Planar squeezing of a spin 20: bounds from sums of squares

How closely can a spin have both S_x = 19.5 and S_y = 0? The mean of (S_x − 19.5)² + 4 S_y² is that of H + 380.25. On the 41 states of S = 20, with [S_x, S_y] = iS_z,
H = S_x² + 4 S_y² − 39 S_x.
Bound the lowest eigenvalue E.

Bounds are rounded outwards (lower ones down, upper ones up). Gaps come from the printed numbers, unless stated otherwise.

A coherent state along the unit vector n has ⟨S_x²⟩ = 390 n_x² + 10, so ⟨H⟩ = 390 n_x² + 1560 n_y² − 780 n_x + 50. At n = (1, 0, 0), E ≤ −340.0. With m the projection on the unrounded best n, the states m = 19 and 18 lie 78.0 and 154 above m = 20, and |⟨20|H|18⟩| ≈ 55.9. Mixing m ≥ 18 gives E ≤ −358.12, m ≥ 16 gives E ≤ −364.63, m ≥ 12 gives E ≤ −368.94 and m ≥ 4 gives E ≤ −369.83.

Berezin–Lieb. H is an integral over coherent-state projectors, which resolve the identity, of a function found by S_x → 21 n_x and S_x² → 21·21.5 n_x² − 10.5. So E is at least that function's minimum on the sphere. The function is 451.5 n_x² + 1806 n_y² − 819 n_x − 52.5. Completing squares, E ≥ −52.5 − 409.5²/451.5 ≥ −424.0.

Real squares. No multiple of the Casimir S_x² + S_y² + S_z² = 420 is needed. Completing each square, E ≥ 0 − 19.5² ≥ −380.3. Equality would need the sharp values S_x = 19.5 and S_y = 0, against ΔS_y ΔS_z ≥ |⟨S_x⟩|/2 = 9.75.

Complex squares are positive too, and bring in the commutators:
A = 1.04 S_x − 19.3, A†A = 1.0816 S_x² − 40.144 S_x + 372.49,
B = 0.04 S_z − 0.4 iS_y, B†B = 0.16 S_y² + 0.0016 S_z² − 0.016 S_x.
With 0.04 times the Casimir,
H + 16.8 = 1.04 S_x² + 4.04 S_y² + 0.04 S_z² − 39 S_x = A†A/1.04 + B†B/0.04 + r S_y² − 19.3²/1.04,
where r = 4.04 − 0.4²/0.04 ≈ 0.040 > 0. So E ≥ −16.8 − 19.3²/1.04 ≥ −374.97.

Diagonalization gives E ≤ −369.8408, which is about 29.8 below the best coherent state's −340.00. Gaps are shares of that 29.8. The ground state's unrounded moments give ⟨A†A/1.04⟩ ≈ 3.4, ⟨B†B/0.04⟩ ≈ 1.7 and ⟨r S_y²⟩ ≈ 0.072. The best sums of squares of polynomials of degree d in the spin give these bounds, beside the (uncertified) moments of their dual solutions. Each row has its own certificate, which isn't printed, so d = 1 can beat the rounded squares above.
d | operators | E ≥ | gap | ⟨S_x²⟩ | ⟨S_y²⟩ | ⟨S_z²⟩ | ⟨S_x⟩ | time
1 | 4 | −374.8339 | 17% | 336.71 | 1.02 | 82.27 | 18.35 | 20 ms
2 | 9 | −369.8604 | 0.066% | 365.35 | 1.80 | 52.85 | 19.04 | 50 ms
3 | 16 | −369.8410 | 0.00067% | 365.62 | 1.80 | 52.58 | 19.04 | 0.1 s
exact | – | −369.8409 | – | 365.62 | 1.80 | 52.58 | 19.04 | –

For other spins, with the linear terms multiplied by S/20, the energy, that scale and each method's gap are below. The row S = 20 uses the figures above, and the others unrounded ones.
S | E ≤ | scale | Berezin–Lieb | real squares | d = 1 | d = 2
5 | −19.7 | 6.01 | 286% | 67% | 35% | 0.060%
10 | −88.5 | 13.6 | 220% | 48% | 23% | 0.056%
20 | −369.8 | 29.8 | 182% | 35% | 17% | 0.066%
40 | −1504.5 | 64.3 | 157% | 26% | 13% | 0.078%
80 | −6057.8 | 136 | 141% | 19% | 11% | 0.10%